Bounds on the spread of a π₂ hole in NH₂CHCHCHNH

C₃H₆N₂ is the planar all-trans zigzag NH₂–CH–CH–CH–NH, numbered 1 to 5 in that order. Its chain bonds lie in the yz plane at ±30° to +y, with the even atoms towards +z, and all its angles are 120°, with the zigzag continued by the H on N5. It has N1–C2 = 1.37, C2–C3 = 1.36, C3–C4 = 1.45, C4–N5 = 1.28, N–H = 1.01 and C–H = 1.09 Å. Ĥ is the Coulomb Hamiltonian of 6 π electrons (32 more are frozen) in 5 orbitals: π₁² π₂² π₃² of Hartree–Fock (RHF) in cc-pVDZ, and the 2 virtual π combinations closest to the STO-3G space. Its rounded integrals define a finite-basis problem, not the continuum one. Energies are in eV, with totals counted from E(RHF) = −225.969 Eh. The Fock levels are π₁ −13.98 (51% on N1), π₂ −11.89, π₃ −7.87 (39% on C3), π₄ 6.20 (36% on C2) and π₅ 10.72 (32% each on C3 and C4). Percentages are uncertified weights of orbitals on atoms and, below, of vectors in excitations i → a of the RHF determinant (only the largest are listed).

ψ is the lowest of 50 ¹A′ states (in Cs). An electron is suddenly removed from π₂. Bound the probability F(t) that the ion is left less than t above ψ, from k Lanczos steps on the normalized hole state. Their diagonal and off-diagonal elements a_k and b_k are fixed by its first 2k energy moments (ψ comes from an untimed, verified diagonalization). Bounds are rounded outwards. Widths are taken from the printed bounds; other table entries, intermediate steps and diagnostics use unrounded values.

The π₂ spin orbital has occupation 0.9752, and its hole spreads over 75 ²A″ states with mean a₁ = 12.536, against Koopmans' 11.89. The variance, b₁² = 2.945², is 34% π₁ π₃ → π₄, 24% π₂ π₃ → π₄ and 17% π₃² → π₄. By Cantelli, F(9) ≤ 2.945²/(2.945² + 3.536²) ≈ 0.410 and F(21) ≥ 8.464²/(2.945² + 8.464²) ≈ 0.892.

With a₂ = 20.522 and b₂ = 7.088, the orthonormal polynomials at t = 15 are p₁ = 2.464/2.945 = 0.8367 and p₂ = (−5.522×0.8367 − 2.945)/7.088 = −1.0673. So a line at 15 can hold at most 1/(1 + 0.8367² + 1.0673²) ≈ 0.353. It does so when the Lanczos matrix is extended to 3×3 with the diagonal element 15 − 7.088×0.8367/(−1.0673) ≈ 20.6, which gives the rounded weights 0.6291 at 10.7, 0.3522 at 15 and 0.0187 at 27.9. By the Chebyshev–Markov–Stieltjes inequalities, its weight below t, without and with that line, encloses the true one: F(15) is in [0.629, 0.982]. No gap is needed.

The chain goes on with (a, b) = (26.1, 7.7), (29.0, 10.7), …, and 32 steps take 2 ms. The table bounds F(t), and its last row the most that any cell of a fine partition of the energy axis can hold:
t | k = 1 | k = 2 | k = 4 | k = 8 | k = 16 | k = 32
9 | [0, 0.410] | [0, 0.209] | [0, 0.049] | [0, 0.027] | [0.003, 0.004] | [0.003, 0.004]
11 | [0, 0.787] | [0, 0.739] | [0, 0.733] | [0.005, 0.712] | [0.597, 0.695] | [0.694, 0.695]
12 | [0, 0.968] | [0.012, 0.946] | [0.288, 0.832] | [0.447, 0.776] | [0.694, 0.695] | [0.694, 0.695]
13 | [0.024, 1] | [0.233, 0.967] | [0.518, 0.875] | [0.613, 0.808] | [0.694, 0.696] | [0.694, 0.695]
14 | [0.198, 1] | [0.477, 0.975] | [0.616, 0.922] | [0.668, 0.861] | [0.694, 0.717] | [0.694, 0.695]
15 | [0.411, 1] | [0.629, 0.982] | [0.675, 0.964] | [0.701, 0.941] | [0.813, 0.887] | [0.870, 0.871]
17 | [0.696, 1] | [0.777, 0.992] | [0.802, 0.988] | [0.859, 0.979] | [0.901, 0.971] | [0.962, 0.963]
21 | [0.892, 1] | [0.892, 1] | [0.944, 0.995] | [0.958, 0.990] | [0.969, 0.982] | [0.972, 0.977]
any one line | ≤ 1 | ≤ 0.94 | ≤ 0.77 | ≤ 0.72 | ≤ 0.70 | ≤ 0.70

Diagonalization (uncertified) finds the main lines 0.69 at 10.96 (69% π₂ hole), 0.18 at 14.51 (57% π₃² → π₄), 0.092 at 16.54 (38% π₃² → π₅) and 0.0087 at 23.30 (54% π₁ π₃ → π₄). By k = 32, at least 30% of the π₂ hole is provably outside its strongest line.

For each hole, the same bounds on F at a window's two ends bound the weight in it:
hole | occupation | a₁ | b₁ | k | heaviest Ritz line | window | weight in it
π₁ | 0.992 | 13.89 | 3.18 | 32 | 0.783 at 12.59 | 11 to 15 | [0.791, 0.792]
π₂ | 0.975 | 12.54 | 2.94 | 32 | 0.690 at 10.96 | 9 to 13 | [0.690, 0.691]
π₃ | 0.968 | 8.41 | 3.15 | 32 | 0.935 at 7.67 | 6 to 10 | [0.934, 0.935]